Is the CCSD density matrix that of any state? NCl₂⁺ with N–Cl at 1.9 Å, (10e, 8o)

The model geometry is C2v, with these bond lengths in Å: each N–Cl 1.61. Angle: Cl1–N–Cl2 118°. From there N–Cl1 and N–Cl2 are set to 1.9 Å, the pieces moving rigidly. H is the Coulomb Hamiltonian of 10 electrons in the 8 natural orbitals of a ¹A₁ CASSCF/cc-pVDZ solution, with 15 inner orbitals (7 a₁, 1 a₂, 1 b₁, 6 b₂) kept full. This finite model is defined by its integrals in double precision, and its lower bounds say nothing about the continuum.

Orbitals (C2v labels; main atomic weights):
1 (a₁): on N; N 2s 86%, Cl 3p 9%
2 (a₂): nonbonding π; Cl 3p 100%
3 (b₂): σ(N–Cl); Cl 3p 55%, N 2p 43%
4 (b₁): π(N–Cl); Cl 3p 62%, N 2p 38%
5 (a₁): σ(N–Cl); N 2p 56%, Cl 3p 42%
6 (b₁): π*(N–Cl); N 2p 62%, Cl 3p 37%
7 (a₁): σ*(N–Cl); Cl 3p 49%, N 2p 40%
8 (b₂): σ*(N–Cl); N 2p 52%, Cl 3p 44%

The determinant Φ with occupations |22222000⟩ lies at −972.8410 hartree. E is H's lowest singlet eigenvalue, in millihartree (mEh) from there, and −E will be called the correlation energy. Which positivity conditions do the CCSD moments break, and does that take the CCSD energy below E?

Energy bounds are rounded outwards (lower ones down, upper ones up), and the Hartree–Fock, MP2, CCSD and CCSD(T) energies towards E. The bounds' gaps, and the percentages that follow, come from the printed numbers.

⟨H⟩ is linear in the one- and two-electron density matrices (the moments), so its minimum under conditions that every state obeys is a lower bound, here certified in interval arithmetic. The minimizing moments are called the optimum. With annihilators a, occupations n = a†a and their total N, ⟨B†B⟩ ≥ 0 for any linear combination B of monomials aa (D), a†a† (Q) or a†a (G). For aaa (T1) or a†aa (T2), the three-electron terms cancel in ⟨B†B + BB†⟩ ≥ 0. The moments are spin-invariant, and obey the sum rules ⟨X(N − 10)⟩ = ⟨XS_z⟩ = 0 for X = 1 or a†a.

Full CI (318 ¹A₁ functions) gives a state Ψ with the leading weights |22222000⟩ 0.814, |22211110⟩ 0.024, |22202200⟩ 0.022, |22121011⟩ 0.020, |22112101⟩ 0.018, |21122110⟩ 0.015. Ψ proves E ≤ −201.84 and is numerically exact, so a lower bound's gap to that is its own slack. MP2, CCSD (iterated from the CISD amplitudes) and CCSD(T) are floating-point values for the same H, on the restricted Hartree–Fock solution that Φ relaxes to. Its HOMO–LUMO gap is 0.45 hartree. In mEh from Φ, it lies at −24.42, MP2 at −144.99, CCSD at −189.15 and CCSD(T) at −198.02.

The CCSD moments are symmetrized matrix elements between its left (Λ) and right states. They obey the sum rules and give its energy, but since the two states differ, squares need not be positive. Like the optima, they are uncertified. In this selection, n with no arrow counts both spins, and S is an orbital's spin.
rounded mean of | Ψ | CCSD | DQG+T1+T2 | DQG
n₁ | 1.982 | 1.984 | 1.981 | 1.967
n₂ | 1.933 | 1.969 | 1.920 | 1.901
n₃ | 1.906 | 1.914 | 1.896 | 1.891
n₄ | 1.889 | 1.931 | 1.881 | 1.864
n₅ | 1.884 | 1.893 | 1.871 | 1.845
n₆ | 0.188 | 0.112 | 0.208 | 0.255
n₇ | 0.120 | 0.107 | 0.133 | 0.153
n₈ | 0.098 | 0.090 | 0.108 | 0.124
a†₆↑a†₆↓a₄↓a₄↑ | −0.149 | −0.121 | −0.149 | −0.175
a†₇↑a†₇↓a₅↓a₅↑ | −0.123 | −0.125 | −0.128 | −0.142
a†₆↑a†₆↓a₂↓a₂↑ | −0.099 | −0.046 | −0.104 | −0.115
S₄·S₆ | −0.028 | −0.023 | −0.029 | −0.021
S₅·S₇ | −0.023 | −0.019 | −0.021 | −0.022

An eigenvalue is the least value of a condition's mean square over B with coefficients of norm 1. For the CCSD moments:
condition | eigenvalue | its operator B
D | −0.0018 | 0.88 a₆↓a₆↑ − 0.34 a₈↓a₈↑ − 0.27 a₇↓a₇↑ + 0.10 a₄↓a₄↑ + …
Q | −0.0025 | 0.98 a†₄↑a†₄↓ + 0.13 a†₆↑a†₆↓ + …
G | −0.0041 | 0.57 a†₄↑a₆↑ + 0.57 a†₄↓a₆↓ + 0.34 a†₅↑a₇↑ + 0.34 a†₅↓a₇↓ + 0.21 a†₃↑a₈↑ + …
T1 | −0.0021 | 0.70 a₆↓a₆↑a₁↑ + 0.44 a₆↓a₆↑a₅↑ − 0.25 a₈↓a₈↑a₁↑ + 0.25 a₇↑a₆↓a₄↑ − 0.25 a₇↑a₆↑a₄↓ + …
T2 | −0.0054 | 0.35 n₆↑a₄↑ − 0.31 a†₅↑a₇↑a₄↑ − 0.31 a†₅↓a₇↓a₄↑ − 0.29 a†₄↓a₆↓a₄↑ − 0.24 n₄↓a₄↑ + …

CCSD violates D, for example on orbitals 2 [nonbonding π], 3 [σ(N–Cl)], 4 [π(N–Cl)], 5 [σ(N–Cl)], 6 [π*(N–Cl)] and 8 [σ*(N–Cl)]. Take B₁ = a₅↑a₂↑, B₂ = a₄↑a₃↑ and B₃ = a₈↑a₆↑.
rounded mean of | Ψ | CCSD
B₁†B₁ = n₂↑n₅↑ | 0.91334 | 0.93344
B₂†B₂ = n₃↑n₄↑ | 0.90433 | 0.92450
B₃†B₃ = n₆↑n₈↑ | 0.01178 | 0.00439
B₁†B₂ = a†₂↑a†₅↑a₄↑a₃↑ | −0.00359 | −0.00224
B₁†B₃ = a†₂↑a†₅↑a₈↑a₆↑ | 0.04738 | 0.04574
B₂†B₃ = a†₃↑a†₄↑a₈↑a₆↑ | −0.05116 | −0.04748
For B = B₁ − B₂ − 18B₃, the last column gives ⟨B†B⟩ = 0.93344 + 0.92450 + 324×0.00439 + 2×0.00224 − 36×0.04574 − 36×0.04748 = −0.07114, against 2.09413 in Ψ.

CCSD violates Q, for example on orbitals 4 [π(N–Cl)] and 6 [π*(N–Cl)]. Take B₁ = a†₆↑a†₆↓ and B₂ = a†₄↑a†₄↓.
rounded mean of | Ψ | CCSD
B₁†B₁ = (1−n₆↑)(1−n₆↓) = 1 − n₆↑ − n₆↓ + n₆↑n₆↓ | 0.8677 | 0.9115
B₂†B₂ = (1−n₄↑)(1−n₄↓) = 1 − n₄↑ − n₄↓ + n₄↑n₄↓ | 0.0289 | 0.0145
B₁†B₂ = a₆↓a₆↑a†₄↑a†₄↓ = a†₄↑a†₄↓a₆↓a₆↑ | −0.1491 | −0.1211
In the last column the cross term's size exceeds the Cauchy–Schwarz limit √(0.9115×0.0145) = 0.1150. For B = B₁ + 7B₂, ⟨B†B⟩ = 0.9115 + 49×0.0145 − 14×0.1211 = −0.0734, against 0.1964 in Ψ.

CCSD violates G, for example on orbitals 4 [π(N–Cl)], 5 [σ(N–Cl)], 6 [π*(N–Cl)] and 7 [σ*(N–Cl)]. Take B₁ = a†₆↑a₄↓, B₂ = a†₅↑a₇↓ and B₃ = a†₄↑a₆↓.
rounded mean of | Ψ | CCSD
B₁†B₁ = n₄↓(1−n₆↑) = n₄↓ − n₄↓n₆↑ | 0.8841 | 0.9253
B₂†B₂ = (1−n₅↑)n₇↓ = n₇↓ − n₅↑n₇↓ | 0.0248 | 0.0231
B₃†B₃ = (1−n₄↑)n₆↓ = n₆↓ − n₄↑n₆↓ | 0.0334 | 0.0160
B₁†B₂ = a†₄↓a₆↑a†₅↑a₇↓ = a†₄↓a†₅↑a₇↓a₆↑ | −0.0351 | −0.0349
B₁†B₃ = a†₄↓a₆↑a†₄↑a₆↓ = −a†₄↑a†₄↓a₆↓a₆↑ | 0.1491 | 0.1211
B₂†B₃ = a†₇↓a₅↑a†₄↑a₆↓ = −a†₄↑a†₇↓a₆↓a₅↑ | −0.0119 | −0.0113
For B = B₁ − 2B₂ − 7B₃, the last column gives ⟨B†B⟩ = 0.9253 + 4×0.0231 + 49×0.0160 + 4×0.0349 − 14×0.1211 − 28×0.0113 = −0.0705, against 0.3397 in Ψ.

CCSD violates T1, for example on orbitals 2 [nonbonding π], 3 [σ(N–Cl)], 4 [π(N–Cl)], 6 [π*(N–Cl)] and 7, 8 [σ*(N–Cl)]. Take B₁ = a₄↑a₃↑a₂↑, B₂ = a₈↑a₆↑a₂↑ and B₃ = a₈↑a₇↑a₃↑ (braces are anticommutators).
rounded mean of | Ψ | CCSD
{B₁†, B₁} = n₂↑n₃↑n₄↑ + (1−n₂↑)(1−n₃↑)(1−n₄↑) = 1 − n₂↑ − n₃↑ − n₄↑ + n₂↑n₃↑ + n₂↑n₄↑ + n₃↑n₄↑ | 0.87631 | 0.91158
{B₂†, B₂} = n₂↑n₆↑n₈↑ + (1−n₂↑)(1−n₆↑)(1−n₈↑) | 0.00738 | 0.00241
{B₃†, B₃} = n₃↑n₇↑n₈↑ + (1−n₃↑)(1−n₇↑)(1−n₈↑) | 0.00123 | 0.00109
{B₁†, B₂} = [n₂↑ + (1−n₂↑)]a†₃↑a†₄↑a₈↑a₆↑ = a†₃↑a†₄↑a₈↑a₆↑ | −0.05116 | −0.04748
{B₁†, B₃} = −[n₃↑ + (1−n₃↑)]a†₂↑a†₄↑a₈↑a₇↑ = −a†₂↑a†₄↑a₈↑a₇↑ | −0.00059 | −0.00038
{B₂†, B₃} = [n₈↑ + (1−n₈↑)]a†₂↑a†₆↑a₇↑a₃↑ = a†₂↑a†₆↑a₇↑a₃↑ | 0.00049 | 0.00063
For B = B₁ + 16B₂ − 7B₃, the last column gives ⟨B†B + BB†⟩ = 0.91158 + 256×0.00241 + 49×0.00109 − 32×0.04748 + 14×0.00038 − 224×0.00063 = −0.07321, against 1.08724 in Ψ.

CCSD violates T2, for example on orbitals 2 [nonbonding π], 4 [π(N–Cl)], 5 [σ(N–Cl)], 6 [π*(N–Cl)] and 7 [σ*(N–Cl)]. Take B₁ = a†₆↓a₄↑a₂↑, B₂ = a†₅↓a₇↑a₂↑ and B₃ = a†₄↓a₆↑a₂↑.
rounded mean of | Ψ | CCSD
{B₁†, B₁} = n₂↑n₄↑(1−n₆↓) + (1−n₂↑)(1−n₄↑)n₆↓ = n₆↓ + n₂↑n₄↑ − n₂↑n₆↓ − n₄↑n₆↓ | 0.8690 | 0.9124
{B₂†, B₂} = n₂↑(1−n₅↓)n₇↑ + (1−n₂↑)n₅↓(1−n₇↑) | 0.0457 | 0.0315
{B₃†, B₃} = n₂↑(1−n₄↓)n₆↑ + (1−n₂↑)n₄↓(1−n₆↑) | 0.0311 | 0.0166
{B₁†, B₂} = [n₂↑ + (1−n₂↑)]a†₄↑a†₅↓a₇↑a₆↓ = a†₄↑a†₅↓a₇↑a₆↓ | −0.0351 | −0.0349
{B₁†, B₃} = −[n₂↑ + (1−n₂↑)]a†₄↑a†₄↓a₆↓a₆↑ = −a†₄↑a†₄↓a₆↓a₆↑ | 0.1491 | 0.1211
{B₂†, B₃} = −[n₂↑ + (1−n₂↑)]a†₄↓a†₇↑a₆↑a₅↓ = −a†₄↓a†₇↑a₆↑a₅↓ | −0.0119 | −0.0113
For B = B₁ − 2B₂ − 8B₃, the last column gives ⟨B†B + BB†⟩ = 0.9124 + 4×0.0315 + 64×0.0166 + 4×0.0349 − 16×0.1211 − 32×0.0113 = −0.0588, against 0.4162 in Ψ.

The lower bounds L are:
conditions | L | gap over −E | seconds
DQ | −1062.94 | 427% | 0.1
DQG | −227.86 | 13% | 0.2
DQG+T1 | −222.66 | 10% | 0.3
DQG+T1+T2 | −207.07 | 2.6% | 2.4
Each comes with an identity ⟨H⟩ − L = a sum of squares, which holds for any moments that obey the sum rules. Split by condition, the certificates found give, in mEh:
certificate | moments | D | Q | G | T1 | T2 | rounding | ⟨H⟩ − L
DQ | Ψ | 55.55 | 805.54 | – | – | – | 0.01 | 861.10
DQ | CCSD | 56.13 | 817.66 | – | – | – | 0.00 | 873.79
DQG | Ψ | 0.34 | 6.78 | 18.89 | – | – | 0.01 | 26.02
DQG | CCSD | 0.32 | 9.58 | 28.81 | – | – | 0.00 | 38.71
DQG+T1 | Ψ | 0.00 | 4.42 | 11.89 | 4.50 | – | 0.01 | 20.82
DQG+T1 | CCSD | 0.00 | 6.52 | 23.18 | 3.81 | – | 0.00 | 33.51
DQG+T1+T2 | Ψ | 0.00 | 0.11 | 2.21 | 0.00 | 2.91 | 0.00 | 5.23
DQG+T1+T2 | CCSD | 0.00 | 2.25 | 6.03 | 0.00 | 9.64 | 0.00 | 17.92

CCSD is at least 12.69 mEh above E (about 6.3% of −E), although no state has its moments. CCSD(T) is at least 3.82 mEh above E (about 1.9% of −E). MP2 is at least 56.85 mEh above E (about 28% of −E).